Quantum energy of scalar vibrations on the stacked trellis lattice at T = 1/4

The infinite stacked trellis lattice has sites A and B in each cell (r₁,r₂,r₃). The bonds are A–A(1,0,0), A–A(0,0,1), A–B, A–B(−1,0,0), A–B(0,−1,0), B–B(1,0,0), B–B(0,0,1) and their translates, where a bare letter means cell 0. Each site has one displacement u, with mass 2 on A and 1 on B. Bonds have energy ½κ(u − u′)², with κ = 1 on every bond. With ħ and Boltzmann's constant 1, bound W, the excess of the quantum over the classical mean energy per mode.

Bounds are rounded outwards (lower ones down, upper ones up), and the gaps between them come from the printed numbers.

W is the mean of g = T(y coth y − 1), y = 2√x, over the eigenvalues x = ω² of D, the matrix of force constants with each row divided by the mass of its site. As a sum of 2Tx/(x + ν²) over Matsubara frequencies ν, g(x) has derivatives of alternating sign. The absolute entries of D map the site weights (1, 3) to (10, 36), at most 12 times as much, so x ≤ 12.

Site A has four springs to mass 2 and three springs to mass 1, so Dᵢᵢ = 7/2 and (D²)ᵢᵢ = (7/2)² + 4×1/4 + 3×1/2 = 59/4.
Site B has three springs to mass 2 and four springs to mass 1, so Dᵢᵢ = 7 and (D²)ᵢᵢ = 7² + 3×1/2 + 4×1 = 109/2.

For k = 0, 1, …, the moments mₖ = ⟨xᵏ⟩ begin 1, 21/4, 277/8, 4185/16, 68877/32, 1199661/64, 21740473/128, 405685077/256. The means of (12 − x)xᵏ begin 27/4, 227/8, 2463/16, 31563/32, 453387/64, 7051391/128.

A Gauss, Radau or Lobatto rule replaces the spectrum by a few weighted nodes with the same moments up to order K, fixing none, one or both ends of x's range as nodes. The others are the roots of a polynomial that is orthogonal under the weight which vanishes at those ends. The rule integrates a Hermite interpolant of g, whose remainder has one sign, so rules with a node at 0 give lower bounds and the others upper bounds.
K = 1: Lobatto gives (9/16) g(0) + (7/16) g(12), so W ≥ 0.648.
   Gauss gives g(21/4), so W ≤ 0.896.
K = 2: Radau gives (113/554) g(0) + (441/554) g(277/42), so W ≥ 0.823.
   Radau gives (729/842) g(227/54) + (113/842) g(12) ≈ 0.672 + 0.199, so W ≤ 0.871.
K = 3: Lobatto gives 0.1266 g(0) + 0.7955 g(2463/454) + 0.07786 g(12) ≈ 0 + 0.728 + 0.115, so W ≥ 0.843.
   Gauss, from the roots of 226x² − 2553x + 5578, gives 0.5741 g(2.961) + 0.425903 g(8.33544) ≈ 0.3514 + 0.5084, so W ≤ 0.860.
K = 4: Radau, from the roots of 5578x² − 71793x + 195588, gives 0.06040 g(0) + 0.62788 g(3.9155) + 0.31172 g(8.9553) ≈ 0 + 0.46470 + 0.38849, so W ≥ 0.8531.
   Radau, from the roots of 7486x² − 73275x + 137304, gives 0.460040 g(2.52535) + 0.50480 g(7.2629) + 0.03516 g(12) ≈ 0.25179 + 0.55404 + 0.05211, so W ≤ 0.8580.
K = 5: Lobatto, from the roots of 366144x² − 4196530x + 10039101, gives 0.04193 g(0) + 0.5487 g(3.402) + 0.388097 g(8.05935) + 0.021294 g(12) ≈ 0 + 0.36948 + 0.45387 + 0.03156, so W ≥ 0.8549.
   Gauss, from the roots of 189008x³ − 3203286x² + 15332607x − 19019814, gives 0.29459 g(1.9302) + 0.501997 g(5.44768) + 0.203413 g(9.57000) ≈ 0.132578 + 0.460441 + 0.263783, so W ≤ 0.8569.

Gaps are relative to the last row's midpoint, W ≈ 0.856, and some odd K are skipped.
K | W ≥ | W ≤ | gap/W
6 | 0.85584 | 0.85652 | 0.079%
7 | 0.85605 | 0.85634 | 0.034%
8 | 0.856192 | 0.856290 | 0.011%
10 | 0.856238 | 0.856255 | 0.0020%
12 | 0.8562459 | 0.8562484 | 0.00029%
14 | 0.85624694 | 0.85624733 | 4.6×10⁻⁵%
These rules and 16 exact moments took 0.1 s. The Wigner–Kirkwood series begins 7/4 − 277/90 + 62/7 − 5102/175 ≈ −21.62, with growing terms. Over a range of T, K = 8 gives:
T | W ≥ | W ≤
1 | 0.396598 | 0.396599
1/2 | 0.644597 | 0.644599
1/4 | 0.856192 | 0.856290
1/8 | 0.97820 | 0.97910
1/16 | 1.0398 | 1.0416

The derivatives of √x and ln x alternate too, so the K = 14 rules put the zero-point energy per mode at 1.10336 ≤ ⟨ω⟩/2 ≤ 1.10374. For the classical free energy T⟨ln(ω/T)⟩ they give only the upper bound 0.5330, since the lower rule has a node at ω = 0.